Anticommuting sets for a Kitaev–Γ model on an infinite chain of period two

Each site has a spin ½ with Pauli matrices X, Y, Z, and a string is a product of these. H is the sum of h over all shifts of the site numbers by multiples of 2. Enclose the ground-state energy per cell, e₀, for
  (a) h = −2Z₁Z₂ − 2X₂X₃ + 2X₁Y₂ + 2Y₁X₂ − Y₂Z₃ − Z₂Y₃
  (b) h = −4X₁X₂ − 2Z₂Z₃ + Y₁Z₂ + Z₁Y₂ + X₂Y₃ + Y₂X₃
  (c) h = −3X₁X₂ − 4Z₂Z₃ + 2Y₁Z₂ + 2Z₁Y₂ + X₂Y₃ + Y₂X₃

Bounds are rounded outwards (lower ones down, upper ones up). Percentages come from the rounded numbers as printed.

(a) Giving each term its own lowest eigenvalue, e₀ ≥ −10. After averaging the state over shifts, a string and its shifts have the same mean. These terms anticommute:
  Z₁Z₂ with X₂X₃, Y₂Z₃
  X₂X₃ with X₁Y₂, Z₃Z₄, Y₃X₄
  X₁Y₂ with Z₂Y₃
  Y₁X₂ with Y₂Z₃, Z₂Y₃
  Y₂Z₃ with X₃Y₄, Y₃X₄
  Z₂Y₃ with Z₃Z₄, X₃Y₄
A sum Σ aP of mutually anticommuting strings squares to Σ a², so it is at least −√(Σ a²). Splitting the terms into such groups,
  2Y₁X₂ − Y₂Z₃ ≥ −√(4 + 1) = −√5
  −2Z₁Z₂ − 2X₂X₃ ≥ −√(4 + 4) = −2√2
  2X₁Y₂ − Z₂Y₃ ≥ −√(4 + 1) = −√5
and e₀ ≥ −2√2 − 2√5 ≥ −7.3006.

Putting a = ⟨P⟩ gives Σ⟨P⟩² ≤ 1 on any such set. These inequalities can be added with weights, even where the sets overlap. The weighted sets
  4 × {Z₁Z₂, X₂X₃}
  2 × {X₂X₃, X₁Y₂}
  3 × {Y₁X₂, Y₂Z₃}
  1 × {Y₁X₂, Z₂Y₃}
  2 × {X₁Y₂, Z₂Y₃}
add up to 4⟨Z₁Z₂⟩² + 6⟨X₂X₃⟩² + 4⟨X₁Y₂⟩² + 4⟨Y₁X₂⟩² + 3⟨Y₂Z₃⟩² + 3⟨Z₂Y₃⟩² ≤ 12. By Cauchy–Schwarz, with each squared coupling divided by its coefficient in that sum,
  ⟨h⟩² ≤ 12·(4/4 + 4/6 + 4/4 + 4/4 + 1/3 + 1/3) = 52,
so e₀ ≥ −2√13 ≥ −7.2112.

For an upper bound, start from the uniform mixture with Y₁X₂ = −1, Z₁Z₂ = 1, repeated every two sites. With c = cos θ and s = sin θ, U = exp(iθG/2) has U†PU = cP + i·sPG if P anticommutes with G. Apply U, with all its repeats, in turn for
  G = X₂Z₃X₄, c₁ = 24/25, s₁ = −7/25
  G = Y₁Y₂Y₃, c₂ = 40/41, s₂ = −9/41
Only products of the fixed strings have nonzero means in the starting state, so ⟨Z₁Z₂⟩ = c₁²c₂ = 4608/5125, ⟨X₂X₃⟩ = −s₁c₂ = 56/205, ⟨X₁Y₂⟩ = −c₁c₂² = −1536/1681, ⟨Y₁X₂⟩ = −c₁c₂ = −192/205, ⟨Y₂Z₃⟩ = c₁s₁c₂s₂ = 12096/210125, ⟨Z₂Y₃⟩ = −c₁s₂ = 216/1025. This gives ⟨h⟩ = −2·(4608/5125) − 2·(56/205) + 2·(−1536/1681) + 2·(−192/205) − 12096/210125 − 216/1025 ≤ −6.3135.

Hence −7.2112 ≤ e₀ ≤ −6.3135, a gap of 14% of the trial energy's depth below the spectrum's mean (at 0). A ring of 12 sites gives −6.440 (uncertified).

(b) Term by term, e₀ ≥ −10. These terms anticommute:
  X₁X₂ with Z₂Z₃, Y₂X₃
  Z₂Z₃ with Z₁Y₂, X₃X₄, Y₃Z₄
  Y₁Z₂ with X₂Y₃, Y₂X₃
  Z₁Y₂ with X₂Y₃
  X₂Y₃ with X₃X₄, Z₃Y₄
  Y₂X₃ with Y₃Z₄, Z₃Y₄
Grouping the terms,
  −4X₁X₂ − 2Z₂Z₃ ≥ −√(16 + 4) = −2√5
  Y₁Z₂ + Y₂X₃ ≥ −√(1 + 1) = −√2
  Z₁Y₂ + X₂Y₃ ≥ −√(1 + 1) = −√2
and e₀ ≥ −2√2 − 2√5 ≥ −7.3006.

The weighted sets
  3 × {X₁X₂, Y₂X₃}
  5 × {X₁X₂, Z₂Z₃}
  1 × {Z₂Z₃, Z₁Y₂}
  2 × {Y₁Z₂, X₂Y₃}
  1 × {Z₁Y₂, X₂Y₃}
add up to 8⟨X₁X₂⟩² + 6⟨Z₂Z₃⟩² + 2⟨Y₁Z₂⟩² + 2⟨Z₁Y₂⟩² + 3⟨X₂Y₃⟩² + 3⟨Y₂X₃⟩² ≤ 12. By Cauchy–Schwarz,
  ⟨h⟩² ≤ 12·(16/8 + 4/6 + 1/2 + 1/2 + 1/3 + 1/3) = 52,
so e₀ ≥ −2√13 ≥ −7.2112.

For an upper bound, take the state (unnormalized, with Z = 1 on ↑), repeated every two sites:
  |↑↑⟩ − i|↑↓⟩ − i|↓↑⟩ + |↓↓⟩ on sites 1 and 2, with ⟨X₁⟩ = ⟨Y₁⟩ = ⟨Z₁⟩ = ⟨X₂⟩ = ⟨Y₂⟩ = ⟨Z₂⟩ = 0, ⟨X₁X₂⟩ = 1, ⟨Y₁Z₂⟩ = ⟨Z₁Y₂⟩ = −1
A term's mean is the product of its parts' means in the blocks. This gives ⟨h⟩ = −4 − 1 − 1 = −6.

Hence −7.2112 ≤ e₀ ≤ −6, a gap of 20% of the trial energy's depth below the spectrum's mean (at 0). A ring of 12 sites gives −6.418.

(c) Term by term, e₀ ≥ −13. Grouping the terms,
  −3X₁X₂ − 4Z₂Z₃ ≥ −√(9 + 16) = −5
  2Y₁Z₂ + Y₂X₃ ≥ −√(4 + 1) = −√5
  2Z₁Y₂ + X₂Y₃ ≥ −√(4 + 1) = −√5
and e₀ ≥ −5 − 2√5 ≥ −9.4722.

The weighted sets
  1 × {X₁X₂, Y₂X₃}
  2 × {Y₁Z₂, Y₂X₃}
  7 × {X₁X₂, Z₂Z₃}
  5 × {Z₂Z₃, Z₁Y₂}
  3 × {Y₁Z₂, X₂Y₃}
add up to 8⟨X₁X₂⟩² + 12⟨Z₂Z₃⟩² + 5⟨Y₁Z₂⟩² + 5⟨Z₁Y₂⟩² + 3⟨X₂Y₃⟩² + 3⟨Y₂X₃⟩² ≤ 18. By Cauchy–Schwarz,
  ⟨h⟩² ≤ 18·(9/8 + 16/12 + 4/5 + 4/5 + 1/3 + 1/3) = 1701/20,
so e₀ ≥ −9.2223.

For an upper bound, start from the uniform mixture with X₁X₂ = 1, Z₁Y₂ = −1, repeated every two sites. Apply U, with all its repeats, for
  G = Z₁X₂Z₃, c₁ = 12/13, s₁ = 5/13
Then ⟨X₁X₂⟩ = c₁² = 144/169, ⟨Z₂Z₃⟩ = s₁ = 5/13, ⟨Y₁Z₂⟩ = ⟨Z₁Y₂⟩ = −c₁ = −12/13, ⟨X₂Y₃⟩ = ⟨Y₂X₃⟩ = 0. This gives ⟨h⟩ = −3·(144/169) − 4·(5/13) + 2·(−12/13) + 2·(−12/13) = −1316/169 ≤ −7.7869.

Hence −9.2223 ≤ e₀ ≤ −7.7869, a gap of 18% of the trial energy's depth below the spectrum's mean (at 0). A ring of 12 sites gives −8.036.